A donor off centre in a square quantum well

An electron between hard walls at z = 0 and 1.5 has H = ½p² − 1/r, with r measured from z = 0.375 on the axis, in effective atomic units. In the continuum, enclose E, the second level with L_z = 0, measured from (2/9)π².

Bounds are rounded outwards (lower ones down, upper ones up), with the costs Δ rounded down, and θ and the lowest K up. Percentages come from the printed bounds, and the one after “at most” is rounded up.

With ρ the distance in the plane, 1/r ≤ 1/ρ gives the two-dimensional level n = 3/2, E ≥ −2/9.

Subband n is sin(nπz/1.5). The next six subbands, 2, 3, 4, 5, 6 and 7, cost 3, 8, 15, 24, 35 and 48 times (2/9)π² more than the lowest, or at least Δ = 6.57, 17.5, 32.8, 52.6, 76.7 and 105. Hydrogen's ground state gives ⟨1/r⟩ ≤ √(2⟨K⟩) for the whole kinetic energy K. The ratio of that bound to K's excess over the threshold falls as K grows. So in the higher subbands it is greatest at their lowest K, about 8.78, where it's √17.56/6.57 ≤ θ = 0.64. So 0.36Δ is left after the attraction. Let V(ρ) be the elements of 1/r from the lowest subband, with V₁ the diagonal one. Keeping that subband alone, the planar well of depth V₁ bounds E from above. Completing a square with each higher subband's remaining cost gives the deeper well W = V₁ + ΣV²/(0.36Δ), which bounds it from below. The table shows three of the V. Its W sums five, unrounded, and charges the rest of the variance to the sixth Δ.
ρ | 1/ρ | V₁ | V to 2 | V to 3 | V to 4 | variance of 1/r | W | 0.95/ρ + 0.014
0.06 | 16.7 | 4.26 | 3.0 | 1.1 | −0.43 | 15 | 8.51 | 15.8
0.1 | 10.0 | 3.58 | 2.2 | 0.61 | −0.36 | 6.2 | 5.67 | 9.51
0.2 | 5.00 | 2.68 | 1.2 | 0.14 | −0.21 | 1.5 | 3.25 | 4.76
0.4 | 2.50 | 1.83 | 0.45 | −0.038 | −0.066 | 0.21 | 1.91 | 2.39
0.6 | 1.67 | 1.38 | 0.22 | −0.043 | −0.021 | 0.050 | 1.40 | 1.60
1 | 1.00 | 0.917 | 0.071 | −0.022 | −0.0015 | 0.0055 | 0.920 | 0.964
2 | 0.500 | 0.488 | 0.011 | −0.0044 | 5.2e-4 | 1.5e-4 | 0.488 | 0.489
4 | 0.250 | 0.248 | 0.0015 | −6.3e-4 | 1.1e-4 | 2.8e-6 | 0.248 | 0.252
7 | 0.143 | 0.143 | 2.9e-4 | −1.2e-4 | 2.2e-5 | 1.0e-7 | 0.143 | 0.150
10 | 0.100 | 0.0999 | 1.0e-4 | −4.2e-5 | 7.9e-6 | 1.2e-8 | 0.0999 | 0.109
The last column is proved to exceed W, so E ≥ −0.014 − 0.95²/(2·1.5²) ≥ −0.215. The mean squared separation along z is 2.25·(7/48 − 0.5/π²) ≈ 0.214, so far out V₁ ≈ 1/ρ − 0.107/ρ³.

Fine staircases put V₁'s level between −0.1590 and −0.1584, so E ≤ −0.1584. All the V² add up to the variance of 1/r in the lowest subband, so W's sum can stop after a few terms, with the remainder charged to the next Δ:
terms | next Δ | lower | gap/binding | seconds
0 | 6.57 | −0.1808 | 14% | 0.7
1 | 17.5 | −0.1743 | 10% | 0.7
2 | 32.8 | −0.1729 | 9.2% | 0.8
3 | 52.6 | −0.1723 | 8.8% | 0.8
5 | 105 | −0.1720 | 8.6% | 0.7
So one subband misses at most 8.6% of the binding energy, which is taken at the upper bound. The staircases' own error is 4.4% of the last gap.

The one-subband state has ⟨ρ⟩ ≈ 4.82 and ⟨V₁⟩ ≈ 0.287, and ⟨V²⟩/Δ is 0.025/6.57 ≈ 0.0038 for 2, 0.0022/17.5 ≈ 1.3e-4 for 3, 6.1e-4/32.8 ≈ 1.9e-5 for 4, 0.0029/52.6 ≈ 5.5e-5 for 5 and 0.0026/76.7 ≈ 3.4e-5 for 6 (uncertified).

Moving the donor (at the centre only odd n couple):
its z | θ | lower | upper | gap/binding
0.75 | 0.36 | −0.17849 | −0.17476 | 2.1%
0.5625 | 0.64 | −0.1817 | −0.1700 | 6.9%
0.375 | 0.64 | −0.1720 | −0.1584 | 8.6%
0.1875 | 0.64 | −0.15133 | −0.14499 | 4.4%
0 | 0.64 | −0.13589 | −0.13363 | 1.7%
−0.375 | 0.64 | −0.118460 | −0.117713 | 0.63%